Enclosing the natural occupation numbers of SiH₂Cl

SiH₂Cl has the mirror plane yz, with z pointing from Si to Cl and the SiH₂ bisector tilted by ω from −z towards +y. It has Si–H = 1.50 Å, Si–Cl = 2.08 Å, ∠HSiH = 110° and ω = 55°. Ĥ is the Coulomb Hamiltonian of 9 electrons (24 more are frozen) in 8 orbitals: 3a″² 11a′² 12a′² 4a″² 13a′¹ of Hartree–Fock (ROHF) in cc-pVDZ, and the 3 virtual combinations closest to the STO-3G space. Its rounded integrals define a finite-basis problem, not the continuum one. Energies are in mEh, with totals counted from E(ROHF) = −749.602 Eh. The spin-averaged Fock levels are 3a″ −526 (41% on H), 11a′ −525 (62% on Cl), 12a′ −477 (95% on Cl), 4a″ −450 (70% on Cl), 13a′ −153 (88% on Si), 14a′ 296 (71% on Si), 15a′ 432 (57% on Si) and 5a″ 457 (63% on Si). Percentages are uncertified weights of orbitals on sets of like atoms and, below, of vectors in excitations i → a of the ROHF determinant (only the largest are listed).

ψ is the lowest of 1182 ²A′ states (in Cs), and n₁ ≥ … ≥ n₈ are the eigenvalues of its spin-summed one-electron density matrix. Given sharp floors L under its energy and β under the next level, bound them from the energies E and occupations of trial states φ: Ritz vectors in the Hartree–Fock determinant's Krylov spaces. Bounds are rounded outwards. Widths are taken from the printed bounds; other table entries, intermediate steps and diagnostics use unrounded values.

As an exception, sums of occupations come from their rounded bounds. The margin (±) from Weyl's inequality is rounded up.

The second ²A′ level (87% 12a′ → 13a′), rounded down, is β = 243. A verified Cholesky factorization of Ĥ − β plus a rank-one term proves that only ψ lies below it (this step needs the whole matrix, and is not timed below). A converged Temple bound gives L ≈ −20.287. By Eckart, the angle between φ and ψ has sin²θ ≤ (E − L)/(β − L). Half of any orbital's occupation is a probability, sin²α, and no measurement separates two states by more than their angle, so α moves by at most θ. By min–max this holds for each n_k.

Krylov 4 lies 0.13420 above L, so θ ≤ arcsin √(0.13420/263.287) ≈ 0.02258. Its n₆ = 0.0124 has α = 0.0787, so ψ's lies between 2 sin²(0.0787 − θ) and 2 sin²(0.0787 + θ), in [0.006, 0.021]. Its n₄ = 1.9826 has α = 1.4775, so ψ's lies between 2 sin²(1.4775 − θ) and 2 sin²(1.4775 + θ), in [1.973, 1.991]. Weyl's inequality with the trace distance gives only n₆ = 0.0124 ± 0.0452, which does not even prove it positive. The last column divides by the uncertified true n₆ = 0.0124.
φ | dimension | ms to find φ | E − L | θ ≤ | true θ (uncertified) | n₄ of φ | of ψ | n₆ of φ | of ψ | width/n₆
ROHF | 1 | <0.1 | 20.3 | 0.282 | 0.13 | 2 | [1.845, 2] | 0 | [0, 0.155] | 12
Krylov 2 | 2 | 2 | 1.19 | 0.0674 | 0.038 | 1.9846 | [1.952, 2] | 0.0103 | [0, 0.039] | 3.1
Krylov 4 | 4 | 3 | 0.134 | 0.0226 | 0.017 | 1.9826 | [1.973, 1.991] | 0.0124 | [0.006, 0.021] | 1.2
Krylov 6 | 6 | 4 | 0.0396 | 0.0123 | 0.010 | 1.9828 | [1.9779, 1.9871] | 0.0125 | [0.0089, 0.0167] | 0.63
Krylov 8 | 8 | 5 | 0.0128 | 0.00698 | 0.0058 | 1.9828 | [1.9801, 1.9854] | 0.0124 | [0.0102, 0.0147] | 0.36
Krylov 12 | 12 | 7 | 0.000634 | 0.00156 | 0.00098 | 1.9828 | [1.9822, 1.9835] | 0.0124 | [0.01187, 0.01285] | 0.079

With Krylov 12's θ ≤ 0.00156:
occupation | φ's natural orbital | in φ | α | in ψ
n₁ | 64% 4a″ | 1.9988 | 1.5464 | [1.99865, 1.99897]
n₂ | 96% 12a′ | 1.9978 | 1.5377 | [1.99760, 1.99802]
n₃ | 96% 11a′ | 1.9876 | 1.4919 | [1.98708, 1.98806]
n₄ | 64% 3a″ | 1.9828 | 1.4781 | [1.9822, 1.9835]
n₅ | 100% 13a′ | 1.0013 | 0.7860 | [0.9981, 1.0044]
n₆ | 72% 15a′ | 0.0124 | 0.0787 | [0.01187, 0.01285]
n₇ | 100% 5a″ | 0.0103 | 0.0719 | [0.00987, 0.01077]
n₈ | 72% 14a′ | 0.0090 | 0.0672 | [0.00860, 0.00944]

The weak occupations, from n₆ on, add up to [0.0303, 0.0331], while 9 less the others gives [0.0270, 0.0364]. Between 0.02 and 1.98, a common rule for choosing active orbitals, lies n₅, and provably no others. Lowering L by 0.1 would widen n₆ to [0.006, 0.020], by 1 to [0.0005, 0.0391] and by 10 to [0, 0.144].

Varying Si–Cl, with new orbitals, Krylov 12 gives:
Si–Cl | E − L | β − L | θ ≤ | n₄ of φ | of ψ | n₆ of φ | of ψ
1.80 Å | 0.000129 | 319 | 0.000635 | 1.9815 (4a″) | [1.98129, 1.98179] | 0.0142 (15a′) | [0.01398, 0.01442]
2.08 Å | 0.000634 | 263 | 0.00156 | 1.9828 (3a″) | [1.9822, 1.9835] | 0.0124 (15a′) | [0.01187, 0.01285]
2.40 Å | 0.00395 | 196 | 0.00450 | 1.9789 (11a′) | [1.9770, 1.9807] | 0.0195 (14a′) | [0.0177, 0.0213]
2.80 Å | 0.0142 | 126 | 0.0106 | 1.9637 (11a′) | [1.957, 1.970] | 0.0328 (14a′) | [0.027, 0.039]
3.30 Å | 0.0799 | 71 | 0.0337 | 1.9445 (12a′) | [1.920, 1.965] | 0.0466 (14a′) | [0.028, 0.070]

So n₆ is lower at 2.08 Å than at any other value shown.